Si–H stretches of chloro(dichloromethyl)silane with 4 quanta

In chloro(dichloromethyl)silane (SMILES Cl[SiH2]C(Cl)Cl), with the dihedral H–C–Si–Cl near 60°, take 2 Si–H bonds that share their Si atom, namely those of the SiH₂ group, and no other motion. With Δrᵢ a bond's extension and Morse parameters a = 1.47 Å⁻¹, let xᵢ = aᵢΔrᵢ ∈ ℝ, pᵢ = −i∂/∂xᵢ and yᵢ = 1 − exp(−xᵢ). Masses, angles and B3LYP/def2-SVP force constants, rounded, give in cm⁻¹

H = 37.4(p₁² + p₂²) − 0.99p₁p₂ + 34900y₁² + 34400y₂² + 460y₁y₂.

With eigenvalues E₀ ≤ E₁ ≤ … counted by multiplicity, enclose the cluster E₁₀ to E₁₄, in which the bonds share 4 quanta. All claims are about this model, not about experiment.

Bounds, including derived ones and the highest Ritz value, are rounded outwards (lower ones down, upper ones up), and the fraction paid for each cross term is rounded up. Percentages come from the printed numbers.

Uncoupled, the Morse levels are 2284.960(v + ½) − 37.4(v + ½)² for bond 1 and 2268.533(v + ½) − 37.4(v + ½)² for bond 2. In products of those states the cluster's diagonal energies are 10651.0 for |40⟩; 10860.5 for |31⟩; 10919.3 for |22⟩; 10827.6 for |13⟩; 10585.3 for |04⟩. Moving one quantum gives elements such as ⟨40|H|31⟩ = −13.2 and ⟨31|H|22⟩ = −16.2; for harmonic bonds 1 and 2 with a single quantum it would be −0.495·30.44 + 230/30.44 = −7.5, where 30.44 is the geometric mean of √(34900/37.4) and √(34400/37.4). The eigenvalues of this block are the usual local-mode estimate, and are not bounds.

To count levels, pay for each cross term out of its two squares (2|ab| ≤ a² + b²). That leaves 0.986 of the pᵢ² terms and 0.993 of the yᵢ² terms, so H is at least a sum of Morse oscillators with levels 2260.953(v + ½) − 36.8764(v + ½)² for bond 1 and 2244.699(v + ½) − 36.8764(v + ½)² for bond 2. It gives E₁₀ ≥ 10475.6, which is 108 too low. But it has just 15 states with at most 4 quanta, and the lowest of the others, |05⟩, proves E₁₅ ≥ 12351.5.

That is 1425 above the highest Ritz value in those 15 products, 10926.38, so Temple's inequality, with that Ritz vector's variance, gives E₁₄ ≥ 10923.61. For the other levels it would divide by spacings inside the cluster. Lehmann's method needs only the outer gap: if (H − λ)(H − 12351.5) is negative on a j-dimensional space, then E_(15−j) > λ. The table gives the distance between Lehmann's and Ritz's bounds before rounding (but with their floating-point margins), for three levels and for the widest in the cluster, which is also given relative to the cluster's spread of 341.

quanta in the basis | functions | E₀ | E₁₀ | E₁₄ | widest | widest/spread | time
≤ 4 | 15 | 1.3×10⁻⁵ | 1.3 | 2.8 | 2.8 | 0.82% | 20 ms
≤ 6 | 28 | 2.0×10⁻⁷ | 0.18 | 0.26 | 0.36 | 0.11% | 30 ms
≤ 8 | 45 | 1.2×10⁻⁷ | 0.0030 | 0.0033 | 0.0049 | 0.0014% | 50 ms
≤ 10 | 66 | 1.4×10⁻⁷ | 8.9×10⁻⁵ | 6.7×10⁻⁵ | 9.4×10⁻⁵ | 2.8×10⁻⁵% | 50 ms

The best enclosures are 2258.05940 ≤ E₀ ≤ 2258.05941 and the following. The last column is the Ritz state's weight on products with all quanta in one bond, uncertified.

level | enclosure | block's eigenvalue | which is | weight
E₁₀ | [10584.0449, 10584.0451] | 10584.575 | too high | 1.00
E₁₁ | [10649.6367, 10649.6369] | 10650.168 | too high | 1.00
E₁₂ | [10824.6778, 10824.6780] | 10825.218 | too high | 0.003
E₁₃ | [10857.2499, 10857.2501] | 10857.791 | too high | 0.004
E₁₄ | [10925.4254, 10925.4256] | 10925.950 | too high | 0.0001

The same calculation encloses the lower clusters. The lowest 2 levels of a cluster span [21.769, 21.770] with 1 quantum, [32.444, 32.445] with 2, [49.071, 49.072] with 3 and [65.591, 65.592] with 4. So for these Si–H bonds the span provably grows from 1 to 4 quanta.

Gaps and ratios use the printed bounds unless stated. Intermediate decimals and uncertified values are each rounded from full precision.